Three spins coupled to two boson modes

X and Z are Pauli matrices, a string is a product of them, and a₁ and a₂ annihilate bosons. Enclose the lowest eigenvalue E₀ of
  (a) H = Z₁Z₃ − 3X₁ − 2X₂ − 2X₃ + 4a₁†a₁ + (a₁ + a₁†)(Z₁ + 2Z₂) + 4a₂†a₂ + (a₂ + a₂†)(2Z₁ + 2Z₂ − Z₃)
  (b) H = Z₁Z₃ − 2X₁ − 3X₂ − X₃ + a₁†a₁ + (a₁ + a₁†)(Z₁ + Z₂) + 2a₂†a₂ + (a₂ + a₂†)(Z₁ + Z₂ − Z₃)
  (c) H = −Z₁Z₃ − X₁ − 4X₂ − 4X₃ + a₁†a₁ + (a₁ + a₁†)(Z₁ + Z₂) + 2a₂†a₂ + (a₂ + a₂†)(Z₁ + Z₂ − Z₃)
  (d) H = −Z₁Z₃ − 2X₁ − 4X₂ − 4X₃ + 4a₁†a₁ + (a₁ + a₁†)(2Z₁ + Z₂) + a₂†a₂ + (a₂ + a₂†)(Z₁ + 2Z₂ − Z₃)

Bounds are rounded outwards (lower ones down, upper ones up). Percentages come from the rounded numbers as printed.

(a) A mode of frequency ω that couples to a spin operator Q has ωa†a + (a + a†)Q = ω(a + Q/ω)†(a + Q/ω) − Q²/ω. The first term is nonnegative, and is dropped. Here Q²/ω is
  (Z₁ + 2Z₂)²/4 = 5/4 + Z₁Z₂, for a₁
  (2Z₁ + 2Z₂ − Z₃)²/4 = 9/4 + 2Z₁Z₂ − Z₁Z₃ − Z₂Z₃, for a₂
so H ≥ −7/2 + K, with K = 2Z₁Z₃ − 3X₁ − 2X₂ − 2X₃ − 3Z₁Z₂ + Z₂Z₃. On any set of mutually anticommuting strings P, Σ⟨P⟩² ≤ 1, because the operator Σ⟨P⟩P has the mean Σ⟨P⟩² and squares to that same number. These inequalities can be added with weights. The weighted sets
  7 × {X₁, Z₁Z₂}
  2 × {X₂, Z₁Z₂}
  1 × {Z₁Z₃, X₁}
  5 × {Z₁Z₃, X₃}
  3 × {X₂, Z₂Z₃}
add up to 6⟨Z₁Z₃⟩² + 8⟨X₁⟩² + 5⟨X₂⟩² + 5⟨X₃⟩² + 9⟨Z₁Z₂⟩² + 3⟨Z₂Z₃⟩² ≤ 18. By Cauchy–Schwarz, with each squared coupling divided by its coefficient in that sum,
  ⟨K⟩² ≤ 18·(4/6 + 9/8 + 4/5 + 4/5 + 9/9 + 1/3) = 1701/20,
so E₀ ≥ −12.7223.

For an upper bound, give the spins (⟨Z⟩, ⟨X⟩) = (−0.96, 0.28), (−0.96, 0.28), (0.8, 0.6), so that ⟨Q⟩ is −2.88 for a₁ and −4.64 for a₂. A coherent state with a = −⟨Q⟩/ω adds −⟨Q⟩²/ω, and ⟨H⟩ = (−0.96)·0.8 − 3·0.28 − 2·0.28 − 2·0.6 − 0.25·8.2944 − 0.25·21.5296 = −10.824.

Hence −12.7223 ≤ E₀ ≤ −10.824, a gap of 18% of the trial energy's depth below the mean over all spin states with no bosons (at 0).

(b) Here Q²/ω is
  (Z₁ + Z₂)²/1 = 2 + 2Z₁Z₂, for a₁
  (Z₁ + Z₂ − Z₃)²/2 = 3/2 + Z₁Z₂ − Z₁Z₃ − Z₂Z₃, for a₂
so H ≥ −7/2 + K, with K = 2Z₁Z₃ − 2X₁ − 3X₂ − X₃ − 3Z₁Z₂ + Z₂Z₃. The weighted sets
  1 × {X₁, Z₁Z₂}
  2 × {X₂, Z₁Z₂}
  1 × {Z₁Z₃, X₁}
  1 × {Z₁Z₃, X₃}
  1 × {X₂, Z₂Z₃}
add up to 2⟨Z₁Z₃⟩² + 2⟨X₁⟩² + 3⟨X₂⟩² + ⟨X₃⟩² + 3⟨Z₁Z₂⟩² + ⟨Z₂Z₃⟩² ≤ 6. By Cauchy–Schwarz,
  ⟨K⟩² ≤ 6·(4/2 + 4/2 + 9/3 + 1 + 9/3 + 1) = 72,
so E₀ ≥ −7/2 − 6√2 ≥ −11.9853.

For an upper bound, give the spins (⟨Z⟩, ⟨X⟩) = (−0.96, 0.28), (−0.96, 0.28), (0.96, 0.28), so that ⟨Q⟩ is −1.92 for a₁ and −2.88 for a₂. Then ⟨H⟩ = (−0.96)·0.96 − 2·0.28 − 3·0.28 − 0.28 − 3.6864 − 0.5·8.2944 = −10.4352.

Hence −11.9853 ≤ E₀ ≤ −10.4352, a gap of 15% of the trial energy's depth below the mean over all spin states with no bosons (at 0).

(c) Here Q²/ω is
  (Z₁ + Z₂)²/1 = 2 + 2Z₁Z₂, for a₁
  (Z₁ + Z₂ − Z₃)²/2 = 3/2 + Z₁Z₂ − Z₁Z₃ − Z₂Z₃, for a₂
so H ≥ −7/2 + K, with K = −X₁ − 4X₂ − 4X₃ − 3Z₁Z₂ + Z₂Z₃. The weighted sets
  2 × {X₁, Z₁Z₂}
  8 × {X₂, Z₁Z₂}
  7 × {X₃, Z₂Z₃}
add up to 2⟨X₁⟩² + 8⟨X₂⟩² + 7⟨X₃⟩² + 10⟨Z₁Z₂⟩² + 7⟨Z₂Z₃⟩² ≤ 17. By Cauchy–Schwarz,
  ⟨K⟩² ≤ 17·(1/2 + 16/8 + 16/7 + 9/10 + 1/7) = 3468/35,
so E₀ ≥ −13.4542.

For an upper bound, give the spins (⟨Z⟩, ⟨X⟩) = (0.96, 0.28), (0.8, 0.6), (−0.28, 0.96), so that ⟨Q⟩ is 1.76 for a₁ and 2.04 for a₂. Then ⟨H⟩ = −0.96·(−0.28) − 0.28 − 4·0.6 − 4·0.96 − 3.0976 − 0.5·4.1616 = −11.4296.

Hence −13.4542 ≤ E₀ ≤ −11.4296, a gap of 18% of the trial energy's depth below the mean over all spin states with no bosons (at 0).

(d) Here Q²/ω is
  (2Z₁ + Z₂)²/4 = 5/4 + Z₁Z₂, for a₁
  (Z₁ + 2Z₂ − Z₃)²/1 = 6 + 4Z₁Z₂ − 2Z₁Z₃ − 4Z₂Z₃, for a₂
so H ≥ −29/4 + K, with K = Z₁Z₃ − 2X₁ − 4X₂ − 4X₃ − 5Z₁Z₂ + 4Z₂Z₃. The weighted sets
  2 × {X₁, Z₁Z₂}
  3 × {X₂, Z₁Z₂}
  1 × {Z₁Z₃, X₃}
  1 × {X₂, Z₂Z₃}
  3 × {X₃, Z₂Z₃}
add up to ⟨Z₁Z₃⟩² + 2⟨X₁⟩² + 4⟨X₂⟩² + 4⟨X₃⟩² + 5⟨Z₁Z₂⟩² + 4⟨Z₂Z₃⟩² ≤ 10. By Cauchy–Schwarz,
  ⟨K⟩² ≤ 10·(1 + 4/2 + 16/4 + 16/4 + 25/5 + 16/4) = 200,
so E₀ ≥ −29/4 − 10√2 ≥ −21.3922.

For an upper bound, give the spins (⟨Z⟩, ⟨X⟩) = (0.96, 0.28), (0.96, 0.28), (−0.8, 0.6), so that ⟨Q⟩ is 2.88 for a₁ and 3.68 for a₂. Then ⟨H⟩ = −0.96·(−0.8) − 2·0.28 − 4·0.28 − 4·0.6 − 0.25·8.2944 − 13.5424 = −18.928.

Hence −21.3922 ≤ E₀ ≤ −18.928, a gap of 13% of the trial energy's depth below the mean over all spin states with no bosons (at 0).